Forces and potentials from energy bounds for ¹Σ⁺, ³Σ⁺ and ³Π in BHeH⁶⁺ (line with spacings R and 3R/2, R = 1 bohr)

Two electrons move in the continuum around fixed nuclei: He, B and H lie on a line in that order, with spacings R and 3R/2, where R = 1. In atomic units Ĥ = h₁ + h₂ + 1/r₁₂, with h = −∇²/2 − 2/r_He − 5/r_B − 1/r_H. Energies omit the nuclear repulsion, 10/1 + 5/1.5 + 2/2.5 ≈ 14.133. The point group is C∞v, of whose rotations about the z axis only multiples of 45° are used to sort the states. In each of the sectors ¹Σ⁺ (totally symmetric), ³Σ⁺ and ³Π (transforming like x), the levels are E₀ ≤ E₁ ≤ …, with each multiplet counted once. What does an enclosure of E₀ prove about the exact state?

Bounds are rounded outwards (lower ones and ρ down, upper ones up), and the factor 2λ + 2c − s is rounded up. Relative widths come from the printed numbers.

Certified lower bounds on the levels of h include −15.183 (1σ), −7.105 (2σ), −5.404 (1π), −5.285 (3σ), −3.837 (4σ), −3.299 (2π) and −2.803 (3π). Their sums bound the levels of Ĥ, as the repulsion is positive. Bazley's projection, 1/r₁₂ ≥ (Q r₁₂ Q)⁻¹ with Q spanned by the pairs of 44 orbitals, restores part of it:

sector | some low configurations without repulsion | Bazley's E₀ ≥ | Bazley's E₁ ≥
¹Σ⁺ | (1σ)² −30.366, 1σ 2σ −22.288, 1σ 3σ −20.468 | −27.640 | −21.070
³Σ⁺ | 1σ 2σ −22.288, 1σ 3σ −20.468, 1σ 4σ −19.020 | −21.211 | −19.487
³Π | 1σ 1π −20.587, 1σ 2π −18.482, 1σ 3π −17.986 | −19.444 | −17.769

A normalized ψ of K correlated Gaussians has λ = ⟨Ĥ⟩ and r = (Ĥ − λ)ψ. Even with half its kinetic energy, h is certified to stay above −30. So with T the electrons' kinetic energy and any s > 0, Ĥ + c ≥ (T + s)/2 for c = 60 + s/2. Given ρ ≤ E₁ and μ ≥ ⟨r|(Ĥ + c)⁻¹|r⟩, the weighted Temple inequality bounds λ − E₀ by ε = μ(ρ + c)/(ρ − λ). Where Bazley's bound on E₀ is closer, ε is the distance to that. The part χ of ψ orthogonal to the exact state lies above ρ and has ⟨χ|Ĥ − E₀|χ⟩ ≤ ε, so ‖χ‖² ≤ b = ε/(ρ − λ) and ⟨χ|T|χ⟩ ≤ τ = 2ε + (2λ + 2c − s)b. By hydrogen's inequality ⟨χ|1/r|χ⟩ ≤ ‖χ‖‖∇χ‖, its 1/r₁₂ is at most √(bτ), and its Σ1/r over both electrons twice that. For an operator A ≥ 0, √⟨A⟩ obeys the triangle inequality, so the exact mean lies between the two values (√⟨ψ|A|ψ⟩ ± √⟨χ|A|χ⟩)², once the larger is divided by 1 − b. Each step is rounded outwards, with μ covering the rounding of λ, and each ± has one more unit in its last digit for the rounding of the root before it.

¹Σ⁺ has ρ = −21.07, s = 20 and c = 70. Some smaller bases give:

K | λ | μ | ε | b | τ | √(T in ψ) ± √τ | exact T
16 | −27.3964 | 0.0106 | 0.0820 | 0.0130 | 1.02 | 4.68 ± 1.02 | [13, 33]
32 | −27.40067 | 0.000942 | 0.00729 | 0.00116 | 0.0903 | 4.682 ± 0.302 | [19.1, 24.9]
64 | −27.401028 | 7.25×10⁻⁵ | 0.000561 | 8.87×10⁻⁵ | 0.00691 | 4.6819 ± 0.0833 | [21.1, 22.8]

At K = 128 (5.9 s), λ = −27.4010542 and μ = 5.27×10⁻⁶. Rounding up, ε = 0.0000408, b = 0.0000408/6.3310542 = 6.45×10⁻⁶, τ = 2·0.0000408 + 65.20·6.45×10⁻⁶ = 0.000503 and √(bτ) = 5.70×10⁻⁵.

A | mean in ψ | its root ± √(bound in χ) | exact mean | relative width
T | 21.92040 | 4.6819 ± 0.0226 | [21.70, 22.14] | 2.0%
1/r₁₂ | 2.800340 | 1.67342 ± 0.00756 | [2.775, 2.826] | 1.8%
Σ1/r_He | 2.05116 | 1.4322 ± 0.0108 | [2.020, 2.083] | 3.1%
Σ1/r_B | 9.33991 | 3.0561 ± 0.0108 | [9.27, 9.41] | 1.5%
Σ1/r_H | 1.31994 | 1.1489 ± 0.0108 | [1.295, 1.345] | 3.8%

³Σ⁺ has ρ = −19.487, s = 20 and c = 70. Some smaller bases give:

K | λ | μ | ε | b | τ | √(T in ψ) ± √τ | exact T
32 | −21.196 | 0.00451 | 0.015 | 0.00878 | 0.712 | 4.058 ± 0.845 | [10, 25]
64 | −21.1980 | 0.000483 | 0.0130 | 0.00760 | 0.616 | 4.059 ± 0.786 | [10, 24]
128 | −21.19823 | 4.24×10⁻⁵ | 0.00126 | 0.000737 | 0.0598 | 4.059 ± 0.246 | [14.5, 18.6]

At K = 256 (23 s), λ = −21.198249 and μ = 6.20×10⁻⁶. Rounding up, ε = 0.000184, b = 0.000184/1.711249 = 0.000108, τ = 2·0.000184 + 77.61·0.000108 = 0.00875 and √(bτ) = 0.000973.

A | mean in ψ | its root ± √(bound in χ) | exact mean | relative width
T | 16.47168 | 4.0585 ± 0.0937 | [15.7, 17.3] | 9.7%
1/r₁₂ | 1.05389 | 1.0266 ± 0.0313 | [0.99, 1.12] | 12%
Σ1/r_He | 3.32734 | 1.8241 ± 0.0443 | [3.16, 3.50] | 10%
Σ1/r_B | 6.19255 | 2.4885 ± 0.0443 | [5.97, 6.42] | 7.3%
Σ1/r_H | 1.10641 | 1.0519 ± 0.0443 | [1.01, 1.21] | 18%

³Π has ρ = −17.769, s = 20 and c = 70 (its Gaussians also reach ³Φ, which Bazley's bound puts above −16.773). Some smaller bases give:

K | λ | μ | ε | b | τ | √(T in ψ) ± √τ | exact T
32 | −19.4250 | 0.00202 | 0.0190 | 0.0115 | 0.972 | 3.910 ± 0.987 | [8, 25]
64 | −19.4257 | 0.000324 | 0.0103 | 0.00622 | 0.526 | 3.910 ± 0.727 | [10, 22]
128 | −19.42588 | 6.98×10⁻⁵ | 0.00221 | 0.00134 | 0.114 | 3.910 ± 0.339 | [12.7, 18.1]

At K = 256 (47 s), λ = −19.425908 and μ = 1.75×10⁻⁵. Rounding up, ε = 0.000552, b = 0.000552/1.656908 = 0.000334, τ = 2·0.000552 + 81.15·0.000334 = 0.0283 and √(bτ) = 0.00308.

A | mean in ψ | its root ± √(bound in χ) | exact mean | relative width
T | 15.2904 | 3.910 ± 0.170 | [13.9, 16.7] | 18%
1/r₁₂ | 1.09806 | 1.0479 ± 0.0556 | [0.98, 1.22] | 22%
Σ1/r_He | 1.88956 | 1.3746 ± 0.0786 | [1.67, 2.12] | 24%
Σ1/r_B | 6.16170 | 2.4823 ± 0.0786 | [5.77, 6.57] | 13%
Σ1/r_H | 1.22677 | 1.1076 ± 0.0786 | [1.05, 1.41] | 29%

The total energy E is E₀ ∈ [λ − ε, λ] plus the centres' own [14.1333, 14.1334]. The virial theorem gives the force on a uniform stretch, −R dE/dR = E + ⟨T⟩:

state | E | E + ⟨T⟩ | dE/dR | the frame tends to
¹Σ⁺ | [−13.2678, −13.2676] | [8.4322, 8.8724] | [−8.88, −8.43] | expand
³Σ⁺ | [−7.0652, −7.0648] | [8.6348, 10.2352] | [−10.3, −8.6] | expand
³Π | [−5.2932, −5.2925] | [8.6068, 11.4075] | [−11.5, −8.6] | expand

The exact means are ordered (with chains of overlapping ones in braces) as follows.
T: {³Π, ³Σ⁺} < ¹Σ⁺
1/r₁₂: {³Π, ³Σ⁺} < ¹Σ⁺
Σ1/r_He: {³Π, ¹Σ⁺} < ³Σ⁺
Σ1/r_B: {³Π, ³Σ⁺} < ¹Σ⁺
Σ1/r_H: {³Σ⁺, ³Π, ¹Σ⁺}, where ³Σ⁺ lies below ¹Σ⁺